Local energies of the spin-½ XXZ J₁–J₃ chain

Each site n ∈ ℤ has a spin Sₙ of length ½ (ħ = 1), and

H = Σₙ [SˣₙSˣₙ₊₁ + SʸₙSʸₙ₊₁ − 0.5 (SᶻₙSᶻₙ₊₁ + SᶻₙSᶻₙ₊₃) + SˣₙSˣₙ₊₃ + SʸₙSʸₙ₊₃].

Bound the ground-state energy per site, e, by Barta's inequality with Jastrow functions.

Bounds are rounded outwards (lower ones down, upper ones and ⟨H⟩ up). Gaps come from the printed bounds.

Turning S₁, S₃, … by π about z leaves no positive off-diagonal element. The ground state is then nonnegative, so for any ψ > 0, e is an average of the local energy Hψ/ψ per site over configurations, and at least its minimum.

For ψ = 1 the local energy is −0.25 on the repeated pattern ↑, −0.75 on ↑↓, −5/12 on ↑↑↓ and −0.5 on ↑↑↑↓, and a search of all patterns finds nothing lower than −0.75.

For ψ = Πₙ u^(2 SᶻₙSᶻₙ₊₁), lowering Sᶻₙ and raising Sᶻₙ₊₁ multiplies ψ by u^(−2Sᶻₙ₋₁ + 2Sᶻₙ₊₂); lowering Sᶻₙ and raising Sᶻₙ₊₃, by u^(−2Sᶻₙ₋₁ − 2Sᶻₙ₊₁ + 2Sᶻₙ₊₂ + 2Sᶻₙ₊₄) (with the values before the move).

pattern | local energy | at u = 23/24
↑ | −0.25 | −0.2500
↑↓ | 0.25 − 0.5(u² + u⁴) | −0.63093
↑↑↓ | −5/12 | −0.4167
↑↑↑↓ | −0.25 − 0.25u² | −0.4796
↑↑↓↓ | −0.25 − 0.25u⁻² | −0.5222
↑↑↑↓↓↓ | −0.25 − (1/6)(u⁻⁴ + u⁻²) | −0.6291

Each piece of the local energy depends on at most six consecutive spins, so a configuration is a path through overlapping words, and the lowest is a cycle. The table shows a few, including the lowest from a search of them all, the pattern ↑↓, so e ≥ −0.6310.

For ψ = Πₙ u^(2 (SᶻₙSᶻₙ₊₁ + SᶻₙSᶻₙ₊₃)), lowering Sᶻₙ and raising Sᶻₙ₊₁ multiplies ψ by u^(−2Sᶻₙ₋₃ + 2Sᶻₙ₋₂ − 2Sᶻₙ₋₁ + 2Sᶻₙ₊₂ − 2Sᶻₙ₊₃ + 2Sᶻₙ₊₄); lowering Sᶻₙ and raising Sᶻₙ₊₃, by u^(−2Sᶻₙ₋₃ − 2Sᶻₙ₋₁ − 2Sᶻₙ₊₁ + 2Sᶻₙ₊₂ + 2Sᶻₙ₊₄ + 2Sᶻₙ₊₆).

pattern | local energy | at u = 20/21
↑ | −0.25 | −0.2500
↑↓ | 0.25 − u⁶ | −0.4962
↑↑↓ | −1/12 − (1/3)u⁻⁴ | −0.4885
↑↑↑↓ | −0.5u² | −0.4535
↑↑↓↓ | −0.5u⁻² | −0.5513
↑↑↑↓↓↓ | 1/12 − (1/6)u⁻² − 0.5u² | −0.55393

With words of ten spins, the search finds no cycle below the pattern ↑↑↑↓↓↓, so e ≥ −0.5540.

A matrix-product state of bond dimension 32 gives e ≤ −0.519. Each row below optimizes one factor for every product of z components of its type and of even degree. The factors printed above were simplified, so a row of the same type can do better. A gap is the distance to −0.519 as a fraction of |e| ≈ 0.519.

products | factors | e ≥ | gap | some lowest patterns | ⟨H⟩ in ψ | time
pairs, distance ≤ 1 | 1 | −0.630 | 21% | ↑↓, ↑↑↑↓↓↓ | −0.503 | 0.01 s
pairs, distance ≤ 2 | 2 | −0.612 | 18% | ↑↓, ↑↑↑↓↓, ↑↑↑↓↓↓ | −0.499 | 0.01 s
pairs, distance ≤ 3 | 3 | −0.553 | 6.6% | ↑↑↑↑↓↓↓↓, ↑↑↓↑↓↓↑↓, ↑↑↓↑↓↑↓↓↑↓↑↓ | −0.508 | 0.01 s
pairs, distance ≤ 4 | 4 | −0.546 | 5.2% | ↑↓, ↑↑↓↓, ↑↑↑↑↓↓↓↓ | −0.5112 | 0.03 s
pairs, distance ≤ 5 | 5 | −0.545 | 5.0% | ↑↓, ↑↑↓↓, ↑↑↑↑↓↓↓↓ | −0.5116 | 0.1 s
pairs, distance ≤ 6 | 6 | −0.538 | 3.7% | ↑↓, ↑↑↑↑↓↓↓↓, ↑↑↓↑↓↓↑↓ | not computed | 0.6 s
degree ≤ 4, distance ≤ 5 | 15 | −0.543 | 4.6% | ↑↓, ↑↑↓↓, ↑↑↑↑↓↓↓↓ | −0.5115 | 0.4 s
degree ≤ 4, distance ≤ 6 | 26 | −0.535 | 3.1% | ↑↓, ↑↑↓↓, ↑↑↑↑↓↓↓↓ | not computed | 5 s

So local energies and that state give −0.535 ≤ e ≤ −0.519. The lower bound comes from the optimized factors of the row “degree ≤ 4, distance ≤ 6”, by a separate certificate that is not printed. For comparison, locally translation-invariant density matrices on seven spins give e ≥ −0.540 (0.2 s), a gap of 0.021, which is 1.3 times wider than the 0.016 of local energies.